Slowest relaxation of a stirred mixture of 3 species

N particles react by
2A ⇌ 2B, k = 12 forward, 3 back
A + B ⇌ 2B, k = 4 forward, 2 back
A + B ⇌ B + C, k = 4 forward, 2 back
A + C ⇌ 2B, k = 4 forward, 2 back
2B ⇌ B + C, k = 2 forward, 2 back
at rates k·nn′/N, or k·n(n − 1)/N for like reactants. Bound the master equation's least nonzero decay rate Δ, over all compositions, as N → ∞.

All bounds are rounded outwards (lower ones down, upper ones up). The percentage width comes from the printed bounds.

Write dp/dt = −Hp/N. Detailed balance holds at A:B:C = 1:2:2, so H is similar to a sum of positive terms hᵢⱼ, one for each pair of particles. Two particles: H = [[24,0,0,−6,0], [0,8,0,−4,−2], [0,0,4,−4,0], [−24,−4,−4,18,−2], [0,−4,0,−4,4]] on AA,AB,AC,BB,BC; and H = 0 on any other pair. So a pair term has norm at most 33.897.

Upper bounds. The fractions obey a′ = −24a² − 8ab − 4ac + 10b² + 2bc, b′ = 24a² + 4ab + 8ac − 14b² + 2bc, c′ = 4ab − 4ac + 4b² − 4bc. Near an equilibrium, linear observables are eigenfunctions up to an error of order 1/√N, so each nonzero eigenvalue x of the linearized dynamics is at least Δ. Among the species present, its matrix is minus the Jacobian. For absent species it is instead minus the rate matrix of one such particle in that background, which counts as lost when a reaction leaves two of them. For example, by composition A:B:C,
0:0:1 has [[4,0,0], [0,4,0], [0,0,0]], x(x − 4)² = 0, so Δ ≤ 4.
1:2:2 has [[72,−36,0], [−72,48,−12], [0,−12,12]]/5, x(5x² − 132x + 432) = 0, so Δ ≤ (66 − 6√61)/5 ≤ 3.8278.

Lower bounds. H² sums products of pair terms that coincide (≥ 0), share one particle (T) or are disjoint (R ≥ 0). If T + tR ≥ κH for n particles and some fixed t, averaging over the n-subsets of N particles gives T + tR(n − 3)/(N − 3) ≥ κH(N − 2)/(n − 2). For large N the left side is at most H², so Δ ≥ κ/(n − 2). For n = 3, κ is the least generalized eigenvalue away from the zero mode. On the class of connected states on which H acts:
AAA,AAB,AAC,ABB,ABC,ACC,BBB,BBC,BCC: H = [[72,0,0,−6,0,0,0,0,0], [0,40,0,−4,−2,0,−18,0,0], [0,0,32,−4,0,0,0,−6,0], [−72,−8,−8,34,−2,0,−12,−4,0], [0,−8,0,−4,16,0,−12,−4,−4], [0,0,0,0,0,8,0,−4,0], [0,−24,0,−8,−4,0,54,−4,0], [0,0,−24,−8,−4,−8,−12,26,−4], [0,0,0,0,−4,0,0,−4,8]], T = [[3456,0,0,−384,0,0,72,24,0], [0,1184,0,−96,−40,0,−864,72,8], [0,0,416,−128,0,0,120,−80,0], [−4608,−192,−256,1104,0,32,−552,−104,24], [0,−160,0,0,208,0,−336,−8,−48], [0,0,0,32,0,32,48,−48,0], [576,−1152,160,−368,−112,32,2016,−200,32], [576,288,−320,−208,−8,−96,−600,392,−48], [0,32,0,48,−48,0,96,−48,32]], κ = 0.7415
So Δ ≥ 0.741.

Lower bounds on Δ as n grows. Knabe's version uses only the n-particle gap ε and the pair term's norm, and the other columns are κ/(n − 2):
n | largest matrix | gap ε of H ≥ | Knabe (ε − 33.897)/(n − 2) | t = 0 | t = 1 | t = 100 | seconds
3 | 9 | 7.173 | none | 0.741 | 0.741 | 0.741 | 0.02
4 | 14 | 10.71 | none | 0.776 | 0.949 | 1.58 | 0.02
5 | 20 | 12.57 | none | 0.798 | 1.14 | 2.24 | 0.02
7 | 35 | 16.75 | none | 0.823 | 1.50 | 3.13 | 0.02
10 | 65 | 25.3 | none | 0.841 | 1.99 | 3.67 | 0.03
15 | 135 | 44.4 | 0.807 | 0.855 | 2.69 | 3.815 | 0.09
25 | 350 | 85.92 | 2.26 | 0.865 | 3.34 | 3.8227 | 0.7

So 3.8227 ≤ Δ ≤ 3.8278, a width of 0.13% of the upper bound. A worst state (uncertified) at n = 25, t = 100 has mean composition 20:39:41%, against 20:40:40% for the best equilibrium above.